He₂³⁺ at a bond length of 4: a lower bound from the local energy, built term by term

An electron moves around two fixed nuclei on the z axis: A, of charge 2, at z = −2, and B, of charge 2, at z = 2. Its distances are a from A and b from B. E is the ground-state energy. In atomic units, without the constant Coulomb energy between A and B,
  H = −∇²/2 + V, with V = −2/a − 2/b.
A large variational calculation gives E ≈ −2.51028 (computed), and the continuum starts at 0. The task is to prove a lower bound without a basis set.

Use the prolate spheroidal coordinates λ = (a + b)/4 and μ = (a − b)/4, and let p = λ² − μ², so that λ ≥ 1, −1 ≤ μ ≤ 1 and V = −2λ/p. The lowest state is unique and has no nodes, so it is a function of λ and μ that is even in μ. With Δ = ∇²,
  |∇λ|² = (λ² − 1)/(4p), |∇μ|² = (1 − μ²)/(4p), ∇λ·∇μ = 0, Δλ = λ/(2p), Δμ = −μ/(2p).

The local energy of φ = exp(−S) is
  W = Hφ/φ = V + ΔS/2 − |∇S|²/2.
For any state ψ of this form, integration by parts gives ⟨ψ|H − W|ψ⟩ = ∫|∇ψ − ψ∇φ/φ|²/2 ≥ 0, so E ≥ inf W (Barta's inequality). Here S must be finite inside the region. It may have cusps, but no kink across a surface, which would add a delta function to W. W is concave in the coefficients of S, so optimizing them is a convex problem with one constraint for each configuration, and only a few constraints are active. Adding a multiple of f to S changes W at the rate Δf/2 − ∇S·∇f. It can raise the best bound by at most its coefficient times the sum of these rates, weighted by the active constraints' Lagrange multipliers. Limits are for ε → 0⁺. Where W diverges, the constraint is that its leading coefficient is not negative, and the rates are those of that coefficient. The rates use the printed coefficients. Multipliers and optimized values are only computed. The multipliers add up to 1, apart from those where W diverges, and negligible ones are left out. “Proved” means that W ≥ the bound, with its denominators cleared, was verified rigorously for all configurations by Bernstein subdivision. Proved bounds are rounded down, and the gaps and their percentages come from the bounds and E as printed.

Start with S = αλ, for which
  W = −α²(λ² − 1)/(8p) + (α − 8)λ/(4p).
With α = 8, E ≥ −8 is proved, which leaves a gap of 5.5 to the computed E.
At the optimum, the active constraints are:
  (1) λ = 1.5, μ = 1 (on the axis, 1.0 from B): W = −α²/8 + 3α/10 − 12/5, multiplier 1
  (2) λ = 1 + ε, μ = 1 (at B): εW → α/8 − 1, multiplier 14

Each new term comes from a scan of simple ones, with constants sized from the variational wave function. Every candidate in turn is added, with all the coefficients roughly optimized, and one is picked by how much of the gap it closes, with a penalty for a long Δf. The other candidates shown are sampled afterwards, favouring those that gain, but leaving out any that beat it or nearly tie. Pairs of the candidates shown are tried too, though some may be skipped. A pair is kept only if it looks clearly better than those tried that include the term picked and have no tiny coefficient. The search also tries dropping a term that it added earlier, or changing any constant in it. These tries are reported only when they are adopted.

Round 1. About 35 candidates are tried for a term βf, including these:
  f = ln(2 + μ²), Δf = (2(1 − 3μ²)/(2 + μ²) + 4(μ⁴ − μ²)/(2 + μ²)²)/(4p).
  f = ln(2 − μ²), Δf = (2(3μ² − 1)/(2 − μ²) + 4(μ⁴ − μ²)/(2 − μ²)²)/(4p).
  f = λ/(1 + λ), Δf = 1/(2(1 + λ)²(λ² − μ²)).
  f = λ/(3 + λ), Δf = (2λ/(3 + λ) + 2(1 − 2λ²)/(3 + λ)² + 2(λ³ − λ)/(3 + λ)³)/(4p).
  f = μ²/λ, Δf = (1/λ − μ²/λ³ − 3μ²/λ)/(2p).
  f = ln(4 + μ) + ln(4 − μ), Δf = (−2μ/(4 + μ) − (1 − μ²)/(4 + μ)² + 2μ/(4 − μ) − (1 − μ²)/(4 − μ)²)/(4p).
With all the coefficients optimized again:
  f | rates at (1), (2) | weighted sum | best β | bound
  ln(2 + μ²) | −0.13, −0.083 | −1.3 | −5.9 | −2.60
  ln(2 − μ²) | 0.4, 0.25 | 3.9 | 2.3 | −3.03
  λ/(1 + λ) | −0.29, 0.031 | 0.14 | no gain (meaning under about 1% of what is left to gain)
  λ/(3 + λ) | −0.26, 0.023 | 0.062 | no gain
  μ²/λ | 0.56, −0.38 | −4.8 | −2.4 | −2.94
  ln(4 + μ) + ln(4 − μ) | 0.027, 0.017 | 0.27 | 31 | −2.76
Keep ln(2 + μ²), so that S = αλ + β ln(2 + μ²).
With β = −5.9 and α = 4.2, E ≥ −2.607 is proved, which leaves a gap of 0.097.
At the optimum, the active constraint is:
  (1) λ = 1.127, μ = 0.88 (0.49 from B): multiplier 1

Round 2. About 35 candidates are tried for a term γf, including these:
  f = ln(2 − μ²).
  f = μ⁴, Δf = (3μ² − 5μ⁴)/p.
  f = μ²/λ.
  f = μ⁶, Δf = 3(5μ⁴ − 7μ⁶)/(2p).
  f = ln(0.2 + μ²), Δf = (2(1 − 3μ²)/(0.2 + μ²) + 4(μ⁴ − μ²)/(0.2 + μ²)²)/(4p).
  f = ln(1 + λ + μ) + ln(1 + λ − μ), Δf = (2(λ − μ)/(1 + λ + μ) + (μ² − λ²)/(1 + λ + μ)² + 2(λ + μ)/(1 + λ − μ) + (μ² − λ²)/(1 + λ − μ)²)/(4p).
  f = λ², Δf = (3λ² − 1)/(2p). It makes ε²W → −γ²/2 at λ = 1/ε + 1, μ = 0, so γ = 0.
With all the coefficients optimized again:
  f | rate at (1) | best γ | bound
  ln(2 − μ²) | −0.18 | −0.23 | −2.577
  μ⁴ | 0.48 | 0.10 | −2.571
  μ²/λ | 0.15 | 0.12 | −2.590
  μ⁶ | 0.97 | 0.040 | −2.578
  ln(0.2 + μ²) | −0.10 | −0.66 | −2.537
  ln(1 + λ + μ) + ln(1 + λ − μ) | −0.090 | −0.22 | −2.587
Keep ln(0.2 + μ²), so that S = αλ + β ln(2 + μ²) + γ ln(0.2 + μ²).
With γ = −0.67, β = −4.212 and α = 4.1, E ≥ −2.538 is proved, which leaves a gap of 0.028.
At the optimum, the active constraints are:
  (1) λ = 1.13, μ = 0.73 (0.80 from B): multiplier 0.72
  (2) λ = 1.13, μ = 1 (on the axis, 0.26 from B): multiplier 0.28
Constraint (2) lies on μ = 1, where
  W = −α²/8 − (2β + 5γ)/(12(λ² − 1)) + (α − 8)λ/(4(λ² − 1)).

Round 3. Try other constants in the term ln(2 + μ²), written as ln(k + μ²):
  k = 0.3: −2.6258
  k = 1: −2.5579
  k = 5: −2.5318
  k = 10: −2.5422
Keep k = 5, so that S = αλ + β ln(5 + μ²) + γ ln(0.2 + μ²).
With γ = −0.958, β = −7.04 and α = 4.1, E ≥ −2.532 is proved, which leaves a gap of 0.022.
At the optimum, the active constraints are:
  (1) λ = 1.13, μ = 0.9 (0.46 from B): multiplier 0.84
  (2) λ = 1.13, μ = 0 (in the midplane): multiplier 0.16
Constraint (2) lies on μ = 0, where
  W = (β + 25γ)/(20λ²) − α²(λ² − 1)/(8λ²) + (α − 8)/(4λ).

Round 4. About 25 candidates are tried for a term δf, including these:
  f = 1/λ², Δf = (1/λ² − 3/λ⁴)/(2p).
  f = ln(1 + λ² − μ²), Δf = (4(λ² − μ² − λ⁴ + μ⁴)/(1 + λ² − μ²)² − 2(2 − 3λ² − 3μ²)/(1 + λ² − μ²))/(4p).
  f = ln(2 − μ²).
  f = ln(λ), Δf = (1/λ² + 1)/(4p).
One more from the sample is left out, because its weighted sum of rates is unreliable.
With all the coefficients optimized again:
  f | rates at (1), (2) | weighted sum | best δ | bound
  1/λ² | 0.28, 0.10 | 0.25 | 0.043 | −2.5225
  ln(1 + λ² − μ²) | −0.12, −0.090 | −0.12 | −0.038 | −2.5276
  ln(2 − μ²) | −0.071, −0.098 | −0.075 | −0.050 | −2.5279
  ln(λ) | −0.061, −0.022 | −0.055 | −0.23 | −2.5206
Keep ln(λ), so that S = αλ + β ln(5 + μ²) + γ ln(0.2 + μ²) + δ ln(λ).
With δ = −0.23, γ = −0.95, β = −7.05 and α = 4.311, E ≥ −2.5211 is proved, which leaves a gap of 0.011.
At the optimum, the active constraints are:
  (1) λ = 1.23, μ = 0.9 (0.66 from B): multiplier 0.64
  (2) λ = 1.24, μ = 0 (in the midplane): multiplier 0.19
  (3) λ = 1, μ = 0.9 (between A and B, 0.20 from B): multiplier 0.17
Constraint (3) lies on λ = 1, where
  W = (α + δ − 8)/(4(1 − μ²)) − γμ²/(2(1 − μ²)(0.2 + μ²)) − βμ²/(2(1 − μ²)(5 + μ²)) + γ/(4(0.2 + μ²)) − γμ²/(2(0.2 + μ²)²) + β/(4(5 + μ²)) − βμ²/(2(5 + μ²)²) − (2γμ/(0.2 + μ²) + 2βμ/(5 + μ²))²/8.

Round 5. About 18 candidates are tried for a term ηf, including these:
  f = μ⁶.
  f = μ²/λ.
  f = μ⁴.
  f = μ²/(0.2 + μ²), Δf = (2(1 − 3μ²)/(0.2 + μ²) + 2(7μ⁴ − 5μ²)/(0.2 + μ²)² + 8(μ⁴ − μ⁶)/(0.2 + μ²)³)/(4p).
With all the coefficients optimized again:
  f | rates at (1), (2), (3) | weighted sum | best η | bound
  μ⁶ | 0.46, 0, 1.7 | 0.58 | 0.0085 | −2.5162
  μ²/λ | 0.22, 0.13, −1.2 | −0.039 | no gain
  μ⁴ | 0.16, 0, 0.59 | 0.20 | 0.025 | −2.5153
  μ²/(0.2 + μ²) | −0.050, 0.81, −0.18 | 0.091 | 0.11 | −2.5118
Keep μ²/(0.2 + μ²), so that S = αλ + β ln(5 + μ²) + γ ln(0.2 + μ²) + δ ln(λ) + ημ²/(0.2 + μ²).
With η = 0.11, δ = −0.23, γ = −1.062, β = −6.567 and α = 4.3016, E ≥ −2.51186 is proved, which leaves a gap of 0.0016.
At the optimum, the active constraints are:
  (1) λ = 1.23, μ = 1 (on the axis, 0.46 from B): multiplier 0.388
  (2) λ = 1, μ = 0.81 (between A and B, 0.38 from B): multiplier 0.32
  (3) λ = 1.232, μ = 0.81 (0.84 from B): multiplier 0.19
  (4) λ = 1.233, μ = 0.32 (1.8 from B): multiplier 0.1
  (5) λ = 1, μ = 0.3 (between A and B, 1.4 from B): multiplier 0.002

Round 6. About 16 candidates are tried for a term ζf, including these:
  f = 1/λ².
  f = ln(0.5 + λ + μ) + ln(0.5 + λ − μ), Δf = (2(λ − μ)/(0.5 + λ + μ) + (μ² − λ²)/(0.5 + λ + μ)² + 2(λ + μ)/(0.5 + λ − μ) + (μ² − λ²)/(0.5 + λ − μ)²)/(4p).
  f = 1/(1.3 + μ) + 1/(1.3 − μ), Δf = (2μ/(1.3 + μ)² + 2(1 − μ²)/(1.3 + μ)³ − 2μ/(1.3 − μ)² + 2(1 − μ²)/(1.3 − μ)³)/(4p).
  f = ln(1.3 + μ) + ln(1.3 − μ), Δf = (−2μ/(1.3 + μ) − (1 − μ²)/(1.3 + μ)² + 2μ/(1.3 − μ) − (1 − μ²)/(1.3 − μ)²)/(4p).
One more from the sample is left out, because its weighted sum of rates is unreliable.
With all the coefficients optimized again:
  f | rates at (1), (2), (3), (4), (5) | weighted sum | best ζ | bound
  1/λ² | 0.789, −1.45, 0.475, 0.290, −0.549 | −0.040 | −0.024 | −2.51087
  ln(0.5 + λ + μ) + ln(0.5 + λ − μ) | −0.51, 0.70, −0.65, −0.37, 0.084 | −0.13 | no gain
  1/(1.3 + μ) + 1/(1.3 − μ) | −5.3, 3.6, 1.4, 0.47, 0.69 | −0.59 | −0.00044 | −2.51161
  ln(1.3 + μ) + ln(1.3 − μ) | 1.4, −1.1, −0.45, −0.28, −0.41 | 0.077 | 0.0032 | −2.51165
Keep 1/λ², so that S = αλ + β ln(5 + μ²) + γ ln(0.2 + μ²) + δ ln(λ) + ημ²/(0.2 + μ²) + ζ/λ².
With ζ = −0.024, η = 0.114, δ = −0.35, γ = −1.0643, β = −6.5564 and α = 4.37484, E ≥ −2.51089 is proved, which leaves a gap of 0.00061.
At the optimum, the active constraints are:
  (1) λ = 1.06, μ = 0.81 (0.50 from B): multiplier 0.53
  (2) λ = 1.36, μ = 1 (on the axis, 0.72 from B): multiplier 0.33
  (3) λ = 1.061, μ = 0.32 (1.5 from B): multiplier 0.06
  (4) λ = 1.06, μ = 1 (on the axis, 0.12 from B): multiplier 0.05
  (5) λ = 1.36, μ = 0.3 (2.1 from B): multiplier 0.03

Round 7. About 15 candidates are tried for a term κf, including these:
  f = μ⁶.
  f = μ⁴/λ², Δf = 3(2μ²/λ² − μ⁴/λ⁴ − 3μ⁴/λ²)/(2p).
  f = ln(1.3 − μ²), Δf = (2(3μ² − 1)/(1.3 − μ²) + 4(μ⁴ − μ²)/(1.3 − μ²)²)/(4p).
  f = ln(2 + λ² − μ²), Δf = (4(λ² − μ² − λ⁴ + μ⁴)/(2 + λ² − μ²)² − 2(2 − 3λ² − 3μ²)/(2 + λ² − μ²))/(4p).
  f = 1/(1.3 + μ) + 1/(1.3 − μ).
  f = ln(1.3 + μ) + ln(1.3 − μ).
  f = μ⁴.
With all the coefficients optimized again:
  f | rates at (1), (2), (3), (4), (5) | weighted sum | best κ | bound
  μ⁶ | 1.8, −1.8, 0.046, −12, 0.020 | −0.24 | −0.00089 | −2.51078
  μ⁴/λ² | 1.0, 0.087, 0.18, −8.5, 0.059 | 0.15 | no gain
  ln(1.3 − μ²) | −1.6, 2.0, −0.51, 13, −0.28 | 0.42 | 0.00067 | −2.51068
  ln(2 + λ² − μ²) | −0.036, −0.42, −0.10, 3.0, −0.31 | −0.023 | no gain
  1/(1.3 + μ) + 1/(1.3 − μ) | 2.7, −3.2, 0.66, −22, 0.36 | −0.67 | −0.00044 | −2.51069
  ln(1.3 + μ) + ln(1.3 − μ) | −0.83, 0.85, −0.38, 5.9, −0.21 | 0.11 | 0.0032 | −2.51072
  μ⁴ | 1.30, −1.18, 0.208, −8.09, 0.104 | −0.089 | −0.0024 | −2.51082
Keep ln(1.3 − μ²), so that S = αλ + β ln(5 + μ²) + γ ln(0.2 + μ²) + δ ln(λ) + ημ²/(0.2 + μ²) + ζ/λ² + κ ln(1.3 − μ²).
With κ = 0.0007, ζ = −0.024, η = 0.13, δ = −0.351, γ = −1.07434, β = −6.5067 and α = 4.37547, E ≥ −2.51069 is proved, which leaves a gap of 0.00041.

In all, S = 4.37547λ − 6.5067 ln(5 + μ²) − 1.07434 ln(0.2 + μ²) − 0.351 ln(λ) + 0.13μ²/(0.2 + μ²) − 0.024/λ² + 0.0007 ln(1.3 − μ²)
gives E ≥ −2.51069. The gap is 0.0075% of the first one, and 0.016% of the binding energy. Optimized, all the terms give −2.51068, and leaving out one that was added earlier would give:
  without ln(5 + μ²): −2.568
  without ln(0.2 + μ²): −2.570
  without ln(λ): −2.5136
  without μ²/(0.2 + μ²): −2.5170
  without 1/λ²: −2.51160